A one-dimensional mixture of three Bose gases with contact repulsion

Spinless particles fill an infinite line, with ħ = 1, total density 1 and pair potentials λc δ(x − x′). We bound the ground-state energy per particle, E, at λ = 0.05, 0.2, 1 and 10.

Species | Density | Mass | c with A | c with B | c with C
A (boson) | 0.5 | 1 | 8 | 4 | 1
B (boson) | 0.4 | 1 | 4 | 6 | 1
C (boson) | 0.1 | 4 | 1 | 1 | 4

Bounds on E and e(γ) are rounded outwards (lower ones down, upper ones up). Gaps come from the printed numbers.

A Lieb–Liniger gas of density n, inverse mass μ and coupling g has the energy density μn³e(γ)/2, with γ = g/(μn). Here e rises from γ at weak coupling to π²/3, and is enclosed from its integral equation, at the unrounded γ. The lowest state of any symmetry is bosonic, so this is a lower bound for any set of species that share μ and g. Split H into such pieces, where the μ's of those that hold a species add to at most its 1/mass, and the g's of those that hold a pair to at most its λc. The pieces' energies add to a lower bound.

λ | Piece | n | μ | g | γ | e(γ) ≥ | Energy
0.05 | ABC | 1 | 0.17 | 0.05 | 0.294 | 0.23199 | 0.01972
0.05 | AB | 0.9 | 0.47 | 0.15 | 0.355 | 0.27307 | 0.04678
0.05 | A | 0.5 | 0.36 | 0.2 | 1.11 | 0.69236 | 0.01558
0.05 | B | 0.4 | 0.36 | 0.1 | 0.694 | 0.47964 | 0.00553
0.05 | C | 0.1 | 0.08 | 0.15 | 18.8 | 2.6924 | 0.00011
So E ≥ 0.0877.
0.2 | ABC | 1 | 0.18 | 0.2 | 1.11 | 0.6923 | 0.06231
0.2 | AB | 0.9 | 0.5 | 0.6 | 1.33 | 0.7923 | 0.14440
0.2 | A | 0.5 | 0.32 | 0.8 | 5.00 | 1.768 | 0.03536
0.2 | B | 0.4 | 0.32 | 0.4 | 3.13 | 1.384 | 0.01417
0.2 | C | 0.1 | 0.07 | 0.6 | 85.7 | 3.141 | 0.00011
So E ≥ 0.2563.
1 | ABC | 1 | 0.25 | 1 | 4.00 | 1.584 | 0.1980
1 | AB | 0.9 | 0.744 | 3 | 4.48 | 1.678 | 0.4551
1 | A | 0.5 | 0.006 | 4 | 1330 | 3.280 | 0.0012
1 | B | 0.4 | 0.006 | 2 | 833 | 3.274 | 0.0006
So E ≥ 0.654. Unused coupling: CC 3.
10 | ABC | 1 | 0.25 | 10 | 40.0 | 2.984 | 0.3730
10 | AB | 0.9 | 0.75 | 30 | 44.4 | 3.013 | 0.8237
So E ≥ 1.196. Unused coupling: AA 40, BB 20, CC 30.

From above, a group of species shares one Lieb–Liniger wavefunction, with μ averaged over its particles and g over its pairs. Groups that overlap are independent, and add the mean field λc n n′ for each two of their species. Separate domains divide the line; n is then the density inside one, and its energy is weighted by its share.

λ | Group | Domain (share) | n | μ | g | γ | e(γ) ≤ | Energy
0.05 | AB | 1 (1) | 0.9 | 1 | 38/135 | 0.313 | 0.2449 | 0.08927
0.05 | C | 1 (1) | 0.1 | 0.25 | 0.2 | 8.00 | 2.147 | 0.00027
Mean field adds 0.00450, so E ≤ 0.0941.
0.2 | AB | 1 (1) | 0.9 | 1 | 152/135 | 1.25 | 0.7563 | 0.27567
0.2 | C | 1 (1) | 0.1 | 0.25 | 0.8 | 32.0 | 2.916 | 0.00036
Mean field adds 0.01800, so E ≤ 0.2941.
1 | AB | 1 (1) | 0.9 | 1 | 152/27 | 6.26 | 1.953 | 0.7119
1 | C | 1 (1) | 0.1 | 0.25 | 4 | 160 | 3.210 | 0.0004
Mean field adds 0.0900, so E ≤ 0.803.
10 | AB | 1 (0.93) | 30/31 | 1 | 1520/27 | 58.2 | 3.0752 | 1.2960
10 | C | 2 (0.07) | 10/7 | 0.25 | 40 | 112 | 3.1756 | 0.0810
So E ≤ 1.377.

Method | λ = 0.05 | λ = 0.2 | λ = 1 | λ = 10
E ≥, pieces of one species (0.02 s per λ) | 0.0501 | 0.1313 | 0.245 | 0.303
E ≥, pieces of up to two species (0.05 s) | 0.0873 | 0.2534 | 0.622 | 1.098
E ≥, pieces of up to three species (0.07 s) | 0.0877 | 0.2563 | 0.654 | 1.196
E ≤, all independent | 0.0947 | 0.3094 | 1.136 | 9.204
E ≤, one group | 0.0958 | 0.3032 | 0.831 | 1.411
E ≤, all apart | 0.1282 | 0.3843 | 0.933 | 1.394
E ≤, best grouping | 0.0941 | 0.2941 | 0.803 | 1.377
best gap/upper bound | 6.8% | 13% | 19% | 13%